Effective mass along ∇x from the ground state's density, in a face-centred cubic lattice with space group Fm3̄m

In the infinite continuum, H = −∇² + (∇²√ρ)/√ρ has ground state √ρ, where

ρ = 1 − 0.6 C₁ + 0.25 C₂ + 0.15 C₃
C₁ = cos x cos y cos z
C₂ = cos 2x + cos 2y + cos 2z
C₃ = cos 3x cos y cos z + cyclic

For small k along ∇x the lowest band is φ|k|². Bound φ = m/m*, which is also a mean-field condensate's superfluid fraction at this density. “+ cyclic” adds the two images, under x → y → z → x, of all the terms before it in its sum.

Bounds are rounded outwards (lower ones down, upper ones up). Percentages come from the printed numbers.

For periodic u, the state √ρ exp(iκ(x + u)) has energy κ²J, where J = ⟨ρ|∇(x + u)|²⟩ is a mean over the cell. The best u is exact to order κ², so φ = min J. Subdividing the cell proves 0.24 ≤ ρ ≤ 1.91, so φ ≥ 0.24. By Cauchy–Schwarz, any conserved current also gives a lower bound. A uniform one gives φ ≥ 1/⟨1/ρ⟩ ≥ 0.85, and straight streamlines (Leggett) the mean of each line's harmonic mean, φ ≥ 0.92. At fixed x, ρ averages to 1 + 0.25 cos 2x, so the best u(x) gives the harmonic mean of that, φ ≤ 0.969.

Any u has a residual r = ∇·ρ∇(x + u), and correcting it would lower J by exactly ⟨r (−∇·ρ∇)⁻¹ r⟩. Replacing ρ there by its extremes puts the minimum between J − R/0.24 and J − R/1.91, where R = ⟨r (−∇²)⁻¹ r⟩. These 23 waves are needed, with −∇²f = tf:

wave | t | mean square
f₁ = sin x cos y cos z | 3 | 1/8
f₂ = sin 2x | 4 | 1/2
f₃ = sin 3x cos y cos z | 11 | 1/8
f₄ = sin x cos 3y cos z + sin x cos y cos 3z | 11 | 1/4
f₅ = sin 2x cos 2y + sin 2x cos 2z | 8 | 1/2
f₆ = sin 2x cos 2y cos 2z | 12 | 1/8
f₇ = sin 4x | 16 | 1/2
f₈ = sin 3x cos 3y cos z + sin 3x cos y cos 3z | 19 | 1/4
f₉ = sin x cos 3y cos 3z | 19 | 1/8
f₁₀ = sin 4x cos 2y + sin 4x cos 2z | 20 | 1/2
f₁₁ = sin 2x cos 4y + sin 2x cos 4z | 20 | 1/2
f₁₂ = sin 4x cos 2y cos 2z | 24 | 1/8
f₁₃ = sin 2x cos 4y cos 2z + sin 2x cos 2y cos 4z | 24 | 1/4
f₁₄ = sin 5x cos y cos z | 27 | 1/8
f₁₅ = sin x cos 5y cos z + sin x cos y cos 5z | 27 | 1/4
f₁₆ = sin 4x cos 4y + sin 4x cos 4z | 32 | 1/2
f₁₇ = sin 6x | 36 | 1/2
f₁₈ = sin 4x cos 4y cos 2z + sin 4x cos 2y cos 4z | 36 | 1/4
f₁₉ = sin 2x cos 4y cos 4z | 36 | 1/8
f₂₀ = sin 6x cos 2y + sin 6x cos 2z | 40 | 1/2
f₂₁ = sin 2x cos 6y + sin 2x cos 6z | 40 | 1/2
f₂₂ = sin 6x cos 2y cos 2z | 44 | 1/8
f₂₃ = sin 2x cos 6y cos 2z + sin 2x cos 2y cos 6z | 44 | 1/4

∇x·∇C₁ = −f₁, ∇x·∇C₂ = −2 f₂ and ∇x·∇C₃ = −3 f₃ − f₄. So u = 0 has r = 0.6 f₁ − 0.5 f₂ − 0.45 f₃ − 0.15 f₄ and R = 0.6²×(1/8)/3 + 0.5²×(1/2)/4 + 0.45²×(1/8)/11 + 0.15²×(1/4)/11 ≈ 0.04906, giving 0.795 ≤ φ ≤ 0.975, which gains nothing from below. Next vary u in f₁, f₂, f₃ and f₄.

−∇·(C₁∇f₁) = (1/4) f₂ + (1/2) f₅ + (3/4) f₆
−∇·(C₂∇f₁) = (1/2) f₁ + (5/2) f₃ + (5/2) f₄
−∇·(C₃∇f₁) = (1/4) f₂ + (1/4) f₆ + (1/2) f₇ + (3/4) f₁₀ + (3/4) f₁₁ + f₁₂ + f₁₃
−∇·(C₁∇f₂) = f₁ + 3 f₃
−∇·(C₂∇f₂) = 4 f₅ + 4 f₇
−∇·(C₃∇f₂) = f₁ + f₄ + 3 f₈ + 5 f₁₄
−∇·(C₁∇f₃) = (3/4) f₂ + f₅ + (5/4) f₆ + (3/2) f₇ + (7/4) f₁₀ + 2 f₁₂
−∇·(C₂∇f₃) = (5/2) f₁ + 9 f₃ + (13/2) f₈ + (17/2) f₁₄
−∇·(C₃∇f₃) = (1/2) f₅ + (3/2) f₆ + (5/4) f₁₀ + (5/4) f₁₁ + 3 f₁₂ + (3/2) f₁₃ + 2 f₁₆ + (9/4) f₁₇ + (9/4) f₁₈ + (5/2) f₂₀ + (11/4) f₂₂
−∇·(C₁∇f₄) = f₅ + (5/2) f₆ + (7/4) f₁₁ + 2 f₁₃
−∇·(C₂∇f₄) = 5 f₁ + (13/2) f₈ + 13 f₉ + (17/2) f₁₅
−∇·(C₃∇f₄) = (1/2) f₂ + (5/4) f₁₀ − (5/4) f₁₁ + 3 f₁₂ + (3/2) f₁₃ + 2 f₁₆ + (9/4) f₁₈ + (9/2) f₁₉ + (5/2) f₂₁ + (11/4) f₂₃

With coefficients c₁, c₂, c₃ and c₄, J = 1 − 0.15 c₁ + 0.5 c₂ + 0.1125 c₃ + 0.075 c₄ + 0.390625 c₁² − 0.1125 c₁c₂ + 0.15625 c₁c₃ + 0.3125 c₁c₄ + 2 c₂² − 0.45 c₂c₃ + 0.075 c₂c₄ + 1.65625 c₃² + 2.75 c₄². Near its minimum, u = 0.2 f₁ − 0.13 f₂ − 0.06 f₃ − 0.02 f₄ has J ≈ 0.94972 and
r = −0.021 f₁ + 0.017 f₂ − 0.014 f₃ − 0.0355 f₄ + 0.1465 f₅ + 0.021 f₆ + 0.061 f₇ + 0.1885 f₈ + 0.065 f₉ − 0.0705 f₁₀ − 0.036 f₁₁ − 0.066 f₁₂ − 0.036 f₁₃ + 0.225 f₁₄ + 0.0425 f₁₅ + 0.024 f₁₆ + 0.02025 f₁₇ + 0.027 f₁₈ + 0.0135 f₁₉ + 0.0225 f₂₀ + 0.0075 f₂₁ + 0.02475 f₂₂ + 0.00825 f₂₃.
Then R ≈ 0.00252 (its largest parts being 53% from f₅, 19% from f₈ and 9.3% from f₁₄), so 0.9392 ≤ φ ≤ 0.9485. The best u has the symmetry of ∇x·∇ρ, and all such waves up to a cutoff give:

symmetrized waves in u | J ≤ | φ ≥ | φ ≤ | width/(1 − φ) | time
5 with t ≤ 11 | 0.9484 | 0.9425 | 0.9477 | 9.8% | 5 ms
11 with t ≤ 20 | 0.9473 | 0.9456 | 0.9471 | 2.8% | 1 ms
25 with t ≤ 40 | 0.94691 | 0.94675 | 0.94689 | 0.26% | 1 ms
58 with t ≤ 75 | 0.9468630 | 0.9468554 | 0.9468621 | 0.013% | 6 ms
131 with t ≤ 136 | 0.94686092 | 0.94686076 | 0.94686090 | 0.00026% | 3 ms

So 1.05612133 ≤ m*/m ≤ 1.05612150. Second order in ρ − 1 gives 1 − 0.04906, which is provably too high, by about 7.7% of 1 − φ.

Changing the modulation gives:

ρ | second order | certified φ
1 − 0.3 C₁ + 0.125 C₂ + 0.075 C₃ | 0.9877 | [0.9874, 0.9875]
1 + 0.25 C₂ + 0.15 C₃ | 0.9659 | [0.9642, 0.9643]
1 − 0.6 C₁ + 0.15 C₃ | 0.9822 | [0.9818, 0.9819]
1 − 0.6 C₁ + 0.25 C₂ | 0.9538 | [0.9541, 0.9542]